Moment hierarchy for a compass-type model on a six-coordinated tetragonal net, K = (1, 1)

Spins 1/2 with Pauli matrices σ = (X, Y, Z) sit on an infinite six-coordinated tetragonal net. Its 3D cell has four sites (A1 to A4), and A4(1,0,0) is A4 shifted by (1,0,0) cells. Each cell's twelve bonds form two symmetry classes:
class 1, K₁ = 1: x-bonds A1–A4, A1–A4(1,0,0), A2–A3, A2–A3(0,−1,0) (making chains)
class 2, K₂ = 1: y-bonds A1–A2(0,0,−1), A1–A2(0,1,−1), A3–A4(0,0,1), A3–A4(1,0,1); z-bonds A1–A2, A1–A2(1,0,0), A3–A4, A3–A4(0,1,0) (making separate nets)
H = Σ K σᵞᵢσᵞⱼ counts each bond once. Here γ is the bond's own axis. Bound the ground-state energy per site, e.

Bounds and proved ranges are rounded outwards (lower ends down, upper ends up). Gaps and percentages come from the printed numbers.

Let k₁, k₂ be the means of ⟨σᵞσᵞ⟩ over each class. Then e = k₁ + 2k₂. A symmetry that permutes the bonds' axes permutes X, Y and Z with them, by a rotation that includes time reversal if the permutation is odd. Squares give a first bound. Products are symmetrized, so that anticommuting strings cancel, and a string outside H is bounded by ±1.
Call A1 site 0 and A4, A4(1,0,0), A2(0,0,−1), A2(0,1,−1), A2, A2(1,0,0) sites 1 to 6, with T₁ = X₀X₁+X₀X₂ and T₂ = Y₀Y₃+Y₀Y₄+Z₀Z₅+Z₀Z₆. For V = 3.5 + T₁ + T₂,
  0 ≤ V² = 12.25 + 7T₁ + 7T₂ + T₁² + 2T₁T₂ + T₂².
On average T₁ = 2k₁, T₂ = 4k₂, T₁² ≤ 4, T₁T₂ = 0 and T₂² ≤ 8, so 14k₁ + 28k₂ ≥ −24.25.
Multiplying by 1/14 gives e ≥ −1.7322.

Any state bounds e from above. These repeat a unit along the given cell vectors, perhaps with commuting or disjoint gates on top, so that interval arithmetic can evaluate them on the infinite lattice.
optimized unit | repeated by | e ≤
four unentangled spins | (1,0,0) (0,1,0) (0,0,1) | −1 + 10⁻⁶
four spins with 12 commuting gates exp(−iθSᶻSᶻ), one a bond, in local axes | (1,0,0) (0,1,0) (0,0,1) | −1.2286
one 16-site cluster | (1,0,0) (1,−2,2) (0,2,0) | −1.1572
one 16-site cluster joined by four 4-site gates | (1,1,−1) (1,0,1) (1,−2,1) | −1.2290

The matrix ⟨P†Q⟩ over any list of operators is positive semidefinite in every state. A ground state averaged over symmetries keeps its energy, so entries can be equated under translations and 16 point operations, and many vanish or coincide by spin symmetries and time reversal. Optimizing over the remaining entries, or moments, is a semidefinite program, whose dual certificate is verified in interval arithmetic. The list is centred on A1, with 1 included, and reach is the sum of an operator's sites' distances from the centre, in bonds. For example, with A1, A4, A2(0,0,−1), A2 as sites 0 to 3, the matrix's real part includes
P \ Q | X₀ | X₁ | iY₀Z₃ | iZ₀Y₂
X₀ | 1 | k₁ | −k₂ | k₂
X₁ | k₁ | 1 | 0 | 0
iY₀Z₃ | −k₂ | 0 | 1 | 0
iZ₀Y₂ | k₂ | 0 | 0 | 1

rung | operators added (how many) | moments | e ≥ | relative gap to −1.2290 | uncertified k₁, k₂ | seconds
1 | X, Y, Z to reach 1 (21); H's own bond strings to reach 1 (6) | 8 | −1.7321 | 41% | −0.58, −0.58 | <0.1
2 | X, Y, Z to reach 4 (453); H's own bond strings to reach 3 (36) | 147 | −1.7321 | 41% | −0.58, −0.58 | <0.1
3 | other Pauli strings on bonds to reach 3 (288) | 336 | −1.4297 | 16% | −0.47, −0.48 | 0.3
4 | products of spins two steps apart to reach 2 (324) | 870 | −1.3943 | 13% | −0.46, −0.47 | 0.8
5 | three-spin products to reach 2 (405) | 1388 | −1.3942 | 13% | −0.46, −0.47 | 3
6 | other Pauli strings on bonds to reach 5 (1056); three-spin products to reach 4 (1539) | 4462 | −1.3823 | 12% | −0.45, −0.46 | 24
Three-spin products live on connected triples.

Starting from rung 5's −1.3942, each group of operators is either dropped or extended by one shell, and the extensions' gains were used to choose rung 6:
operators | e ≥ if dropped | next reach (how many) | moments | e ≥ if extended
X, Y, Z | −1.4619 | not run | – | –
H's own bond strings | −1.3942 | 5 (132) | 1923 | −1.3936
other Pauli strings on bonds | −1.4539 | 5 (1056) | 2268 | −1.3883
products of spins two steps apart | −1.4244 | not run | – | –
three-spin products | −1.3943 | 3 (1215) | 1796 | −1.3907
Dropping X, Y, Z costs most, 0.0677 or 41% of that rung's gap. Of the extensions that were run, that of other Pauli strings on bonds gains most, 0.0059 or 3.6% of that rung's gap.

Rung 6 raises the −1.7322 worked out above to −1.3823, with a separate certificate that isn't printed. So −1.3823 ≤ e ≤ −1.2290, which is 0.2290 to 0.3823 below the unentangled state's −1. Diagonalizing 16 sites with periods (1,1,0) (1,−1,2) (1,−1,0) gives an uncertified −1.3667. Minimizing and maximizing a mean under rung 5 and e ≤ −1.2290 bounds it too.
symmetry-averaged mean | rung 6, uncertified | best trial state | proved range
k₁ | −0.452 | −0.235 | −0.926 to −0.020
k₂ | −0.465 | −0.497 | −0.605 to −0.151

At other values of K₂, rung 5 and a state with commuting gates, its repeating unit and angles chosen afresh for each row, give these bounds, beside the rung's uncertified means:
K₂ | e ≥ | e ≤ | relative gap | k₁ | k₂
0.25 | −1.0174 | −1.0155 | 0.19% | −0.98 | −0.07
0.5 | −1.0782 | −1.0610 | 1.6% | −0.90 | −0.17
0.75 | −1.1986 | −1.1335 | 5.7% | −0.73 | −0.31
1.25 | −1.6484 | −1.4882 | 11% | −0.31 | −0.54
1.5 | −1.9245 | −1.7544 | 9.7% | −0.23 | −0.56
2 | −2.4995 | −2.2970 | 8.8% | −0.17 | −0.58